Choosing N-representability conditions beyond P, Q and G: 10 electrons in 8 orbitals of malonaldehyde enol with its C4–O5 bond stretched to 2.15 Å

Malonaldehyde enol (C₃H₄O₂, SMILES O=C/C=C\O, with its heavy atoms numbered from the left), with its C4–O5 bond stretched from 1.33 to 2.15 Å. Bond lengths in Å: C3–C4 1.34; C4–H8 1.08. We keep 10 electrons in 8 localized RHF/6-31G orbitals, and freeze the other 28. Filled in the mean field: 1 = sp(O5), 2 = σ(C4–H8), 3 = σ(C4–O5), 4 = p(O5), 5 = π(C3–C4). Empty: 6 = π*(C3–C4), 7 = σ*(C4–O5), 8 = σ*(C4–H8).

H = Σ h_pq E_pq + ½ Σ (pq|rs)(E_pq E_rs − δ_qr E_ps), where E_pq = a_p†a_q + b_p†b_q, and a and b annihilate up and down electrons. Our bounds are for this finite model, defined by these rounded integrals, with h_pq = h_qp, (pq|rs) = (qp|rs) = (rs|pq) and all others zero. Repulsion integrals under 12 were replaced by their mean field. All energies are in millihartree.
h11 = −4933, h22 = −3682, h33 = −4244, h44 = −4448, h55 = −2919, h66 = −2797, h77 = −3911, h88 = −2704, h12 = −20, h13 = −207, h17 = 134, h23 = −118, h27 = −113, h28 = −349, h37 = 431, h38 = 74, h45 = −17, h46 = −111, h56 = 489, h78 = −193
(11|11) = 881, (11|22) = 218, (11|33) = 538, (11|44) = 730, (11|55) = 186, (11|66) = 199, (11|77) = 453, (11|88) = 211, (22|22) = 703, (22|33) = 316, (22|44) = 213, (22|55) = 364, (22|66) = 412, (22|77) = 414, (22|88) = 648, (33|33) = 541, (33|44) = 530, (33|55) = 274, (33|66) = 297, (33|77) = 502, (33|88) = 304, (44|44) = 770, (44|55) = 192, (44|66) = 204, (44|77) = 444, (44|88) = 207, (55|55) = 443, (55|66) = 458, (55|77) = 345, (55|88) = 347, (66|66) = 498, (66|77) = 383, (66|88) = 390, (77|77) = 548, (77|88) = 396, (88|88) = 652
(13|13) = 62, (14|14) = 118, (17|17) = 45, (23|23) = 15, (25|25) = 20, (26|26) = 33, (27|27) = 31, (28|28) = 158, (34|34) = 27, (37|37) = 182, (38|38) = 14, (47|47) = 17, (56|56) = 138, (67|67) = 17, (68|68) = 20, (78|78) = 24
(11|23) = 17, (11|27) = 19, (11|28) = 22, (11|37) = −212, (11|38) = −26, (11|46) = 35, (11|56) = −37, (11|78) = 32, (22|13) = 16, (22|17) = −20, (22|23) = −15, (22|27) = −14, (22|28) = 21, (22|37) = 118, (22|38) = 37, (22|56) = −119, (33|13) = 38, (33|17) = −31, (33|23) = 24, (33|27) = 26, (33|28) = 56, (33|37) = −78, (33|38) = −18, (33|46) = 14, (33|56) = −66, (33|78) = 20, (44|13) = 13, (44|23) = 15, (44|27) = 18, (44|28) = 24, (44|37) = −199, (44|38) = −28, (44|46) = 37, (44|56) = −35, (44|78) = 29, (55|17) = −17, (55|28) = 69, (55|37) = 90, (55|46) = −12, (55|78) = −22, (66|17) = −19, (66|28) = 89, (66|37) = 106, (66|46) = −13, (66|78) = −20, (77|13) = 25, (77|17) = −29, (77|23) = 22, (77|27) = 20, (77|28) = 97, (77|37) = 17, (77|56) = −94, (88|13) = 14, (88|17) = −19, (88|23) = −18, (88|27) = −12, (88|28) = −21, (88|37) = 111, (88|38) = 37, (88|56) = −107
(13|17) = −51, (14|34) = 16, (23|27) = 20, (23|28) = 22, (23|78) = 12, (25|26) = −25, (25|58) = 13, (25|68) = −18, (26|58) = −17, (26|68) = 23, (27|78) = 22, (28|37) = 42, (28|38) = −14, (28|56) = −40, (34|47) = −20, (36|67) = 12, (37|38) = 18, (37|46) = −18, (37|56) = −37, (37|78) = −18, (57|67) = −13, (58|68) = −15

How cheaply can we bound the energy E of the lowest singlet to within 1? The variational 2-RDM (two-electron reduced density matrix) lower bound, or bootstrap, is a semidefinite program. Its unknowns are the one- and two-body moments (expectation values), and it minimizes ⟨H⟩ under conditions that the true state meets. The moments that it finds, the minimizer, need not be those of any state. They can be taken real, and averaged over spin rotations and the changes of orbitals' signs that leave H unchanged. We start with the sum rules ⟨N⟩ = 10, ⟨E_pq N⟩ = 10⟨E_pq⟩ and ⟨S²⟩ = 0, and with ⟨O†O⟩ ≥ 0 for every O that removes two electrons (the P condition), adds two (Q) or moves one (G). At each step we try further conditions, going on to larger ones, up to a limit, if none gains much. We shortlist them by their results, and from that list keep the cheapest that meets the target, or else the cheapest that gains at least nine tenths as much as the best.

For orbital 1, say, α1 = a1†a1, β1 = b1†b1, α1′ = 1 − α1, n1 = E11, m1 = 2 − n1, S1 is its spin, and z1 and s1 project on zero and single occupation. A configuration lists the number of electrons in each orbital. The upper bound comes from a truncated configuration-interaction (CI) trial state, here multireference CISD (up to two electrons moved from 22222000, 22022020 or 22220200), at −23459.05. Its main configurations, with their weights rounded down, are 22222000 87.1%, 22022020 6.4%, 22220200 3.3%, 20222002 0.65%, 22122010 0.57%, 22022011 0.29%. We build several such states with the help of full CI, which is affordable here, and pick one with a small error. Full CI also guides the search, by showing how much is left to gain. Numbers are computed in floating point unless they are called proved. Proved bounds are rounded outwards. Unproved energies and gains can be off by 1 in their last digit, as we round them so that they add up. Working uses the printed numbers, an expectation value given without working uses the unrounded moments, and a 0 may be a small number rounded.

Step 1. P, Q and G give −23465.86, which leaves a gap of 6.81. We show a few of the moments, rounded, in units of 10⁻⁴. We mostly pick ones that differ a lot from the trial state's, or that a test below depends on.
moment | meaning | trial state | minimizer
z2 | σ(C4–H8) empty | 79 | 123
m2m3 | holes in σ(C4–H8) times holes in σ(C4–O5) | 45 | 212
m2n7 | holes in σ(C4–H8) times electrons in σ*(C4–O5) | 52 | 250
m2n8 | holes in σ(C4–H8) times electrons in σ*(C4–H8) | 338 | 480
E82² | a pair from σ(C4–H8) to σ*(C4–H8) | −1686 | −1922
E52E86 | electrons from σ(C4–H8) to π(C3–C4) and from π*(C3–C4) to σ*(C4–H8) | 270 | 398
E73E65 | electrons from σ(C4–O5) to σ*(C4–O5) and from π(C3–C4) to π*(C3–C4) | 764 | 1113
Against the trial state, the minimizer changes the terms of H that move no electrons by +11.8. Among the others, it saves most on moving a pair from σ(C4–H8) to σ*(C4–H8) (−3.7), then two electrons from σ(C4–O5) and π(C3–C4) to π*(C3–C4) and σ*(C4–O5) (−2.6), then a pair from π(C3–C4) to π*(C3–C4) (−1.8).
With K = n6 + n7 + n8 electrons excited, ⟨K(K − 1)⟩/⟨K⟩ would be 1 for double excitations alone. It is 1.10 in the trial state and 1.34 in the minimizer, whose excitations come in larger bunches.

Erdahl's T1 condition is ⟨O†O + OO†⟩ ≥ 0 for any sum O of products of three annihilators. The three-body terms cancel. T2 is like T1, but for products of a creator followed by two annihilators. The negative eigenvalues of the whole T1 matrix, over spin orbitals, add up to −1564 in those units, with most weight on products of the orbitals 278 (17%), 356 (16%), 268 (8%) and 568 (5%). Those of T2 add up to −7659, led by 3†28 (4%), 7†56 (4%), 5†28 (3%) and 2†56 (3%).

To find the numbered tests, we scan thousands of simple inequalities at the minimizer, and pick a few that it breaks, favouring short ones with a large estimated gain. For contrast, we sometimes add one that it meets.

(1) This tests the amplitude for moving two electrons from σ(C4–H8) and π*(C3–C4) to π(C3–C4) and σ*(C4–H8) with the T2 operators u = b2†a2a8, v = b5†a5a8 and w = b5†a2a6, writing (u,v) for ⟨u†v + vu†⟩.
(u,u) = ⟨α2β2′α8 + α2′β2α8′⟩ = ⟨α2′ − α2′β2′ − α2′α8 + β2′α8⟩ = 130 − 123 − 124 + 116 = −1, which is already impossible
(v,v) = ⟨α5β5′α8 + α5′β5α8′⟩ = ⟨α5′ − α5′β5′ − α5′α8 + β5′α8⟩ = 423 − 404 − 30 + 33 = 22
(w,w) = ⟨α2β5′α6 + α2′β5α6′⟩ = ⟨α2′ − α2′β5′ − α2′α6 + β5′α6⟩ = 130 − 43 − 42 + 410 = 455
(u,v) = ⟨−a2†b5†b2a5⟩ = −6
(u,w) = ⟨−a8†b5†b2a6⟩ = −98
(v,w) = ⟨a5†a8†a6a2⟩ = 101
For O = 8u − 3v + 2w, (O,O) = 64(−1) + 9(22) + 4(455) − 48(−6) + 32(−98) − 12(101) = −2106, which is impossible. The trial state gives 370.

(2) X = α7 + α8 − α2′ takes integer values, so X(X − 1) ≥ 0.
⟨½X(X − 1)⟩ = ⟨α2′ − α2′α7 − α2′α8 + α7α8⟩ = 130 − 57 − 124 + 25 = −26, which is impossible. The trial state gives 7.5. Mixing in 26/33.5 ≈ 78% of the trial state would repair it, so alone it can close at most that much of the gap.

T2′ extends T2 by letting each of its two squares add its own single annihilators, on any of the same orbitals, to O. Braces limit O to some orbitals. Three sets in braces give the orbitals for each of O's three factors. Doublet or quartet limits O to that spin. We can ask that a few orbitals have a positive reduced density matrix, with only the electron numbers and spins that the other orbitals can complete. Its higher moments are new unknowns, shared with any other condition on those orbitals.
A condition's cost is its number of Lagrange multipliers: one for an equation or inequality, and r(r + 1)/2 for each spin block with r rows, which makes 6304 for P, Q and G. Its least eigenvalue is that of its matrix at the current minimizer, in the moments' units, with a row for each distinct product of operators. Its gain is the rise in the bound when we add it and solve again. A density matrix has a row for each allowed state. Higher moments are chosen to make the least eigenvalue as large as possible, even where kept conditions share them.
To search for good orbitals for a type of condition, we estimate the gains of many choices, solve with up to three of the most promising, and list the best. Other candidates may just take the orbitals of a numbered test. In all we solve with 12 conditions, and list 7.
condition | cost | least eigenvalue | gain
(2) alone | 1 | – | 0.13
(2) for every choice of orbitals | 56 | – | 0.15
quartet T2 on {2,5,6,8} | 300 | −34 | 1.69
doublet T2 on {2,8}†{2,5,6}{5,6,8} | 406 | −49 | 1.35
density matrix of {2,5,6,8} | 902 | −1.2 | 2.44
T2′ on {2,6,8}†{2,5}{2,6,8} | 981 | −55 | 1.57
T1 on {2,5}{5,6,7,8}{2,3,6,7,8} | 1264 | −51 | 2.84
We keep T1 on {2,5}{5,6,7,8}{2,3,6,7,8}, and the gap falls to 3.97.

Step 2.
moment | meaning | trial state | minimizer
n6 | electrons in π*(C3–C4) | 794 | 883
z2 | σ(C4–H8) empty | 79 | 98
m2n7 | holes in σ(C4–H8) times electrons in σ*(C4–O5) | 52 | 170
E52E86 | electrons from σ(C4–H8) to π(C3–C4) and from π*(C3–C4) to σ*(C4–H8) | 270 | 363
E73E65 | electrons from σ(C4–O5) to σ*(C4–O5) and from π(C3–C4) to π*(C3–C4) | 764 | 1057

The negative eigenvalues of T1 add up to −629, led by 367 (10%), 567 (7%), 278 (6%) and 357 (6%). Those of T2 add up to −3764, led by 3†28 (3%), 7†37 (3%), 7†28 (3%) and 8†28 (2%).

(3) This tests the amplitude for moving two electrons from σ(C4–H8) and π*(C3–C4) to π(C3–C4) and σ*(C4–H8) with the T2 operators u = b2†a2a8 and v = b5†a2a6.
(u,u) = ⟨α2β2′α8 + α2′β2α8′⟩ = ⟨α2′ − α2′β2′ − α2′α8 + β2′α8⟩ = 115 − 98 − 103 + 94 = 8
(v,v) = ⟨α2β5′α6 + α2′β5α6′⟩ = ⟨α2′ − α2′β5′ − α2′α6 + β5′α6⟩ = 115 − 33 − 30 + 399 = 451
(u,v) = ⟨−a8†b5†b2a6⟩ = −84
For O = 6u + v, (O,O) = 36(8) + 451 + 12(−84) = −269, which is impossible. The trial state gives 121.

We solve with 12 conditions, and list 7.
condition | cost | least eigenvalue | gain
T2 on {2,5}†{2}{6,8} | 46 | −7.1 | 0.13
quartet T2 on {2,5,6,8} | 300 | −9.3 | 0.19
T1 on {2,8}{2,5,6,7}{5,6,7,8} | 573 | −14 | 0.51
quartet T2 on {2,6,7,8}†{2,6,7,8}{5,6,7,8} | 820 | −14 | 0.49
density matrix of {2,6,7,8} | 902 | −0.46 | 0.76
density matrix of {2,5,6,8} | 902 | −0.34 | 0.65
T2′ on {2,3,7,8}†{2,7,8}{2,7,8} | 1068 | −14 | 0.22
The last addition has cut the gain of quartet T2 on {2,5,6,8} from 1.69 to 0.19. We keep the density matrix of {2,6,7,8}, and the gap falls to 3.21.

Step 3. The unit is now 10⁻⁵.
moment | meaning | trial state | minimizer
m4 | holes in p(O5) | 220 | 498
z2 | σ(C4–H8) empty | 787 | 935
m2n7 | holes in σ(C4–H8) times electrons in σ*(C4–O5) | 516 | 1211
m5n6 | holes in π(C3–C4) times electrons in π*(C3–C4) | 14967 | 15879
E73E65 | electrons from σ(C4–O5) to σ*(C4–O5) and from π(C3–C4) to π*(C3–C4) | 7639 | 10643

The negative eigenvalues of T1 add up to −4951, led by 367 (12%), 356 (10%), 357 (8%) and 567 (7%). Those of T2 add up to −27239, led by 7†56 (4%), 5†56 (3%), 6†56 (3%) and 7†37 (3%).

(4) X = α1′ + α6 + β6 − α5′ − β5′ takes integer values, so X(X − 1) ≥ 0.
⟨½X(X − 1)⟩ = ⟨α5′ + β5′ − α1′α5′ − α1′β5′ + α1′α6 + α1′β6 + α5′β5′ − α5′α6 − β5′α6 − α5′β6 − β5′β6 + α6β6⟩ = 4069 + 4069 − 18 − 18 + 9 + 9 + 3739 − 4021 − 3918 − 3918 − 4021 + 3941 = −78, which is impossible. The trial state gives 37. So alone it can close at most 78/115 ≈ 68% of the gap.

(5) The spin of σ(C4–H8) can't pair fully with π(C3–C4) and σ*(C4–H8) at once. They have spin j ≤ 1, and its product with a spin ½ is at least −(j + 1)/2. So S2·(S5 + S8) ≥ −s2.
⟨s2 + S2·S5 + S2·S8⟩ = 404 + (−205) + (−183) = 16, so it holds. The trial state gives 108.

(6) This tests the amplitude for moving two electrons from σ(C4–H8) and π*(C3–C4) to π(C3–C4) and σ*(C4–H8) with the T2 operators u = b2†a2a8, v = b2†a2a3 and w = b5†a2a6.
(u,u) = ⟨α2β2′α8 + α2′β2α8′⟩ = ⟨α2′ − α2′β2′ − α2′α8 + β2′α8⟩ = 1136 − 935 − 1002 + 880 = 79
(v,v) = ⟨α2β2′α3 + α2′β2α3′⟩ = ⟨β2′ − α2′β2′ + α2′α3′ − β2′α3′⟩ = 1136 − 935 + 255 − 280 = 176
(w,w) = ⟨α2β5′α6 + α2′β5α6′⟩ = ⟨α2′ − α2′β5′ − α2′α6 + β5′α6⟩ = 1136 − 220 − 239 + 3918 = 4595
(u,v) = ⟨−a8†a3α2′ + a8†a3β2′⟩ = −15 + 38 = 23
(u,w) = ⟨−a8†b5†b2a6⟩ = −719
(v,w) = ⟨−a6†b2†b5a3⟩ = −4
For O = 7u − v + w, (O,O) = 49(79) + 176 + 4595 − 14(23) + 14(−719) − 2(−4) = −1738, which is impossible. The trial state gives 1670.

We solve with 28 conditions, and list 12. From a long list like this one we also drop some at random, but never the best of all.
condition | cost | least eigenvalue | gain
(4) alone | 1 | – | 0.02
(5) alone | 1 | – | 0.00
T2 on {2,5}†{2}{3,6,8} | 99 | −34 | 0.08
density matrix of {1,5,6} | 105 | −2.7 | 0.02
density matrix of {2,5,6,8} | 902 | −2.3 | 0.55
density matrix of {2,3,7,8} | 902 | −4.5 | 0.57
T2′ on {2,3,5}†{2,5}{6,7,8} | 1347 | −84 | 0.15
T1 on {2,3,5,6,7,8} | 2695 | −235 | 0.54
doublet T2 on {2,3,5,6,7}†{5,6,7}{3,5,6,7} | 2850 | −236 | 0.08
quartet T2 on {2,5,6,8}†{2,3,6,7,8}{3,4,5,6,7,8} | 3240 | −139 | 0.61
T2 on {1,2,3,7,8}†{2,3,7}{2,3,7,8} | 3315 | −172 | 0.17
T1 on {2,3,4,5,6,7,8} | 6958 | −274 | 0.73
We keep T1 on {2,3,4,5,6,7,8}, and the gap falls to 2.48.

Step 4. The unit is now 10⁻⁴.
moment | meaning | trial state | minimizer
n6 | electrons in π*(C3–C4) | 794 | 836
n7 | electrons in σ*(C4–O5) | 1569 | 1632
m2n7 | holes in σ(C4–H8) times electrons in σ*(C4–O5) | 52 | 101
E73 | an electron from σ(C4–O5) to σ*(C4–O5) | 714 | 736
E73E65 | electrons from σ(C4–O5) to σ*(C4–O5) and from π(C3–C4) to π*(C3–C4) | 764 | 986
Against the trial state, the minimizer changes the terms of H that move no electrons by +6.34. Among the others, it saves most on moving two electrons from σ(C4–O5) and π(C3–C4) to π*(C3–C4) and σ*(C4–O5) (−1.65), then an electron from σ(C4–O5) to σ*(C4–O5) (−1.33), then a pair from σ(C4–H8) to σ*(C4–H8) (−0.87).

The negative eigenvalues of T1 add up to −62, led by 377 (14%), 378 (10%), 367 (9%) and 188 (9%). Those of T2 add up to −1039, led by 7†37 (5%), 3†37 (5%), 5†56 (3%) and 6†56 (3%).

We solve with 10 conditions, and list 8.
condition | cost | least eigenvalue | gain
density matrix of {2,5,6,8} | 902 | −0.11 | 0.27
quartet T2 on {2,5,6,8}†{2,3,6,7,8}{3,4,5,6,7,8} | 3240 | −6.2 | 0.25
quartet T2 on {1,2,4,5,6,8}†{2,3,5,7,8}{3,4,5,6,7,8} | 7260 | −6.8 | 0.32
T2′ on {2,5,6,8}†{2,5,6}{3,5,6,7,8} | 7962 | −4.5 | 0.17
T2′ on {2,5,6,7,8} | 10455 | −6.3 | 0.17
all of T1 | 15792 | −8.1 | 0.14
T2′ on {2,3,5,7,8}†{2,3,5,8}{2,3,6,7,8} | 16513 | −11 | 0.34
T2′ on {1,2,3,4,5,6,7,8}†{2,3,5,6,7}{2,3,5,7,8} | 48876 | −28 | 1.41
We keep T2′ on {1,2,3,4,5,6,7,8}†{2,3,5,6,7}{2,3,5,7,8}, and the gap falls to 1.07.

In one more step we solve with 4 conditions, but the one that we would keep narrows the gap by only 3%. We stop without it.

These four additions cost 58000, and fall short of the target. Leaving out each addition in turn would lose 0.00, 0.04, 0.03 and 1.41. For comparison, P, Q and G would leave 2.42 with all of T1 at a cost of 15792, or 0.74 with all of T2′ at a cost of 164856.

For the conditions that we kept, the Lagrange multipliers write H as a constant plus terms with nonnegative expectation values (a sum-of-squares certificate, too long to print). Rounding them and the trial state, checking in exact arithmetic and rounding the result outwards proves −23460.13 ≤ E ≤ −23459.05.
Evaluating the certificate in the trial state shows where the remaining gap is, rounded so as to add up: 0.01 in P, 0.10 in Q, 0.31 in G, 0.03 in the density matrix of {2,6,7,8}, 0.03 in T1 on {2,3,4,5,6,7,8} and 0.59 in T2′ on {1,2,3,4,5,6,7,8}†{2,3,5,6,7}{2,3,5,7,8}. The other condition has under 0.01. Full CI gives −23459.63, so 0.58 of the gap is the trial state's own error.